Beyond T2 with three-electron density matrices: mercaptosilylene (HSiSH) with S–H2 at 2.3 Å, (8e, 7o)

The model geometry is planar Cs, with these bond lengths in Å: Si–S 2.13; Si–H1 1.53; S–H2 1.35. Angles: H1–Si–S 89°, H2–S–Si 98°. Dihedral: H1–Si–S–H2 180°. From there S–H2 is set to 2.3 Å, the pieces moving rigidly. H is the Coulomb Hamiltonian of 8 electrons in the 7 natural orbitals of a ¹A′ CASSCF/cc-pVDZ solution, with 12 inner orbitals (10 a′, 2 a″) kept full. This finite model is defined by its integrals in double precision, and its lower bounds say nothing about the continuum.

Orbitals (Cs labels; main atomic weights):
1 (a″): π(Si–S); S 3p 86%, Si 3p 13%
2 (a′): σ(Si–S); S 3p 65%, Si 3p 21%
3 (a′): on Si; Si 3s 53%, Si 3p 38%
4 (a′): σ(S–H2); S 3p 48%, H2 1s 47%
5 (a′): σ*(S–H2); H2 1s 52%, S 3p 44%
6 (a″): π*(Si–S); Si 3p 81%, S 3p 12%
7 (a′): σ*(Si–S); Si 3p 55%, S 3p 23%

The determinant Φ with occupations |2222000⟩ lies at −687.4685 hartree. E is H's lowest singlet eigenvalue, in millihartree (mEh) from there, and −E will be called the correlation energy. How much of the gap that the two-electron conditions leave do the four three-electron conditions close, and which of them matter?

Energy bounds are rounded outwards (lower ones down, upper ones up). The gaps and percentages that follow come from the printed numbers, except the last sentence's shares, which are rounded to add up to 100%.

⟨H⟩ is linear in the one- and two-electron density matrices (the moments), so its minimum under conditions that every state obeys is a lower bound, here certified in interval arithmetic. The minimizing moments are called the optimum. With annihilators a, occupations n = a†a and their total N, ⟨B†B⟩ ≥ 0 for any linear combination B of monomials aa (D), a†a† (Q) or a†a (G). For aaa (T1) or a†aa (T2), the three-electron terms cancel in ⟨B†B + BB†⟩ ≥ 0. The moments are spin-invariant, and obey the sum rules ⟨X(N − 8)⟩ = ⟨XS_z⟩ = 0 for X = 1 or a†a.

Full CI (260 ¹A′ functions) gives a state Ψ with the leading weights |2222000⟩ 0.810, |2220200⟩ 0.136, |2202020⟩ 0.021, |1122011⟩ 0.0044, |2022002⟩ 0.0038, |2200220⟩ 0.0036. Ψ proves E ≤ −103.7430 and is numerically exact, so a lower bound's gap to that is its own slack. With two-electron moments alone:
conditions | E ≥ | gap | gap over −E | seconds
DQG | −113.63 | 9.887 | 9.5% | 0.2
DQG+T1 | −106.99 | 3.247 | 3.1% | 0.5
DQG+T1+T2 | −104.126 | 0.383 | 0.37% | 2.4

T1 and T2 each ask only that a sum of two squares be positive. With three-electron moments as further unknowns, each square can be held positive alone: ⟨B†B⟩ ≥ 0 for B of type aaa (D3) and a†a†a† (Q3), which add up to T1, and a†aa (E3) and a†a†a (F3), which add up to T2. The sum rules, now also with X = a†a†aa, tie the 56 electron triples to the 28 pairs. The unknowns grow from 365 to 3,903, and the new conditions are matrices of these sizes, by spatial symmetry.
operators | a′ | a″
D3, Q3, spin 1/2 | 60 | 52
D3, Q3, spin 3/2 | 15 | 20
E3, F3, spin 1/2 | 185 | 158
E3, F3, spin 3/2 | 75 | 72

Each line below adds some of them to DQG+T1+T2. An eigenvalue is the least value of a condition's mean square over B with coefficients of norm 1, and the last column has those below −10⁻⁵ of the conditions left out, at the optimum found. That optimum is uncertified. Its three-electron moments do not enter ⟨H⟩ and need not be unique, so one violated inequality can sometimes be mended at no cost, even where the whole condition cannot.
added | E ≥ | gap over −E | share of the DQG+T1+T2 gap closed | seconds | eigenvalues
D3 and Q3 | −104.124 | 0.37% | 0.5% | 55 | E3 −0.0040, F3 −0.0042
E3 | −104.013 | 0.26% | 30% | 56 | D3 −0.00001, Q3 −0.0011, F3 −0.0019
F3 | −103.8084 | 0.063% | 83% | 62 | D3 −0.00020, Q3 −0.00005, E3 −0.00043
E3 and F3 | −103.7733 | 0.029% | 92% | 70 | Q3 −0.00004
all four | −103.7685 | 0.025% | 93% | 64 | –

With D3 and Q3, the optimum violates F3, for example on orbitals 1 [π(Si–S)], 2 [σ(Si–S)], 4 [σ(S–H2)], 6 [π*(Si–S)] and 7 [σ*(Si–S)]. Take B₁ = a†₄↑a†₇↑a₄↓ and B₂ = a†₁↑a†₂↑a₆↓.
rounded mean of | Ψ | optimum
B₁†B₁ = (1−n₄↑)n₄↓(1−n₇↑) = n₄↓ − n₄↑n₄↓ − n₄↓n₇↑ + n₄↑n₄↓n₇↑ | 0.0027 | 0.0029
B₂†B₂ = (1−n₁↑)(1−n₂↑)n₆↓ | 0.0001 | 0.0000
B₁†B₂ = a†₄↓a₇↑a₄↑a†₁↑a†₂↑a₆↓ = −a†₁↑a†₂↑a†₄↓a₇↑a₆↓a₄↑ | 0.0000 | 0.0012
In the last column B₂ has a mean square of about zero, which by Cauchy–Schwarz leaves no room for such a cross term. For B = B₁ − 2B₂, ⟨B†B⟩ = 0.0029 + 4×0.0000 − 4×0.0012 = −0.0019, against 0.0031 in Ψ. T2 lets this pass, because the optimum's ⟨BB†⟩ is about 3.8, which makes up for it. Imposing this 2×2 block alone gains next to nothing.

With E3, the optimum violates F3, for example on orbitals 2 [σ(Si–S)], 3 [on Si], 4 [σ(S–H2)], 5 [σ*(S–H2)] and 7 [σ*(Si–S)]. Take B₁ = a†₃↑a†₇↑a₂↓, B₂ = a†₄↑a†₅↑a₃↓ and B₃ = a†₂↑a†₃↑a₇↓.
rounded mean of | Ψ | optimum
B₁†B₁ = n₂↓(1−n₃↑)(1−n₇↑) = n₂↓ − n₂↓n₃↑ − n₂↓n₇↑ + n₂↓n₃↑n₇↑ | 0.02852 | 0.02880
B₂†B₂ = n₃↓(1−n₄↑)(1−n₅↑) | 0.00055 | 0.00046
B₃†B₃ = (1−n₂↑)(1−n₃↑)n₇↓ | 0.00025 | 0.00031
B₁†B₂ = a†₂↓a₇↑a₃↑a†₄↑a†₅↑a₃↓ = −a†₂↓a†₄↑a†₅↑a₇↑a₃↓a₃↑ | 0.00004 | 0.00007
B₁†B₃ = (1−n₃↑)a†₂↑a†₂↓a₇↓a₇↑ | −0.00248 | −0.00250
B₂†B₃ = a†₃↓a₅↑a₄↑a†₂↑a†₃↑a₇↓ = a†₂↑a†₃↑a†₃↓a₇↓a₅↑a₄↑ | −0.00002 | −0.00042
For B = B₁ + 5B₂ + 7B₃, the last column gives ⟨B†B⟩ = 0.02880 + 25×0.00046 + 49×0.00031 + 10×0.00007 − 14×0.00250 − 70×0.00042 = −0.00821, against 0.01880 in Ψ. T2 lets this pass, because the optimum's ⟨BB†⟩ is about 46, which makes up for it. Imposing this 3×3 block alone gains next to nothing.

The optima can be compared with Ψ. In this selection, n with no arrow counts both spins, and S is an orbital's spin.
rounded mean of | Ψ | all four | DQG+T1+T2 | DQG
n₁ | 1.982 | 1.982 | 1.980 | 1.957
n₂ | 1.981 | 1.981 | 1.980 | 1.968
n₃ | 1.934 | 1.934 | 1.933 | 1.920
n₄ | 1.707 | 1.707 | 1.706 | 1.704
n₅ | 0.297 | 0.297 | 0.299 | 0.328
n₆ | 0.074 | 0.074 | 0.075 | 0.086
n₇ | 0.026 | 0.026 | 0.027 | 0.037
a†₅↑a†₅↓a₄↓a₄↑ | −0.347 | −0.347 | −0.347 | −0.343
a†₆↑a†₆↓a₃↓a₃↑ | −0.153 | −0.153 | −0.153 | −0.155
a†₇↑a†₇↓a₂↓a₂↑ | −0.068 | −0.068 | −0.069 | −0.088
S₁·S₆ | −0.008 | −0.008 | −0.009 | −0.011
S₂·S₇ | −0.005 | −0.005 | −0.005 | −0.006

So −103.7685 ≤ E ≤ −103.7430. The three-electron conditions divide the gap by about 0.383/0.0255 = 15, for 27 times the run time. What is left is the sum of the certificate's squares in Ψ. In the one found, before rounding, F3 holds 59%, E3 holds 33% and Q3 holds 8%.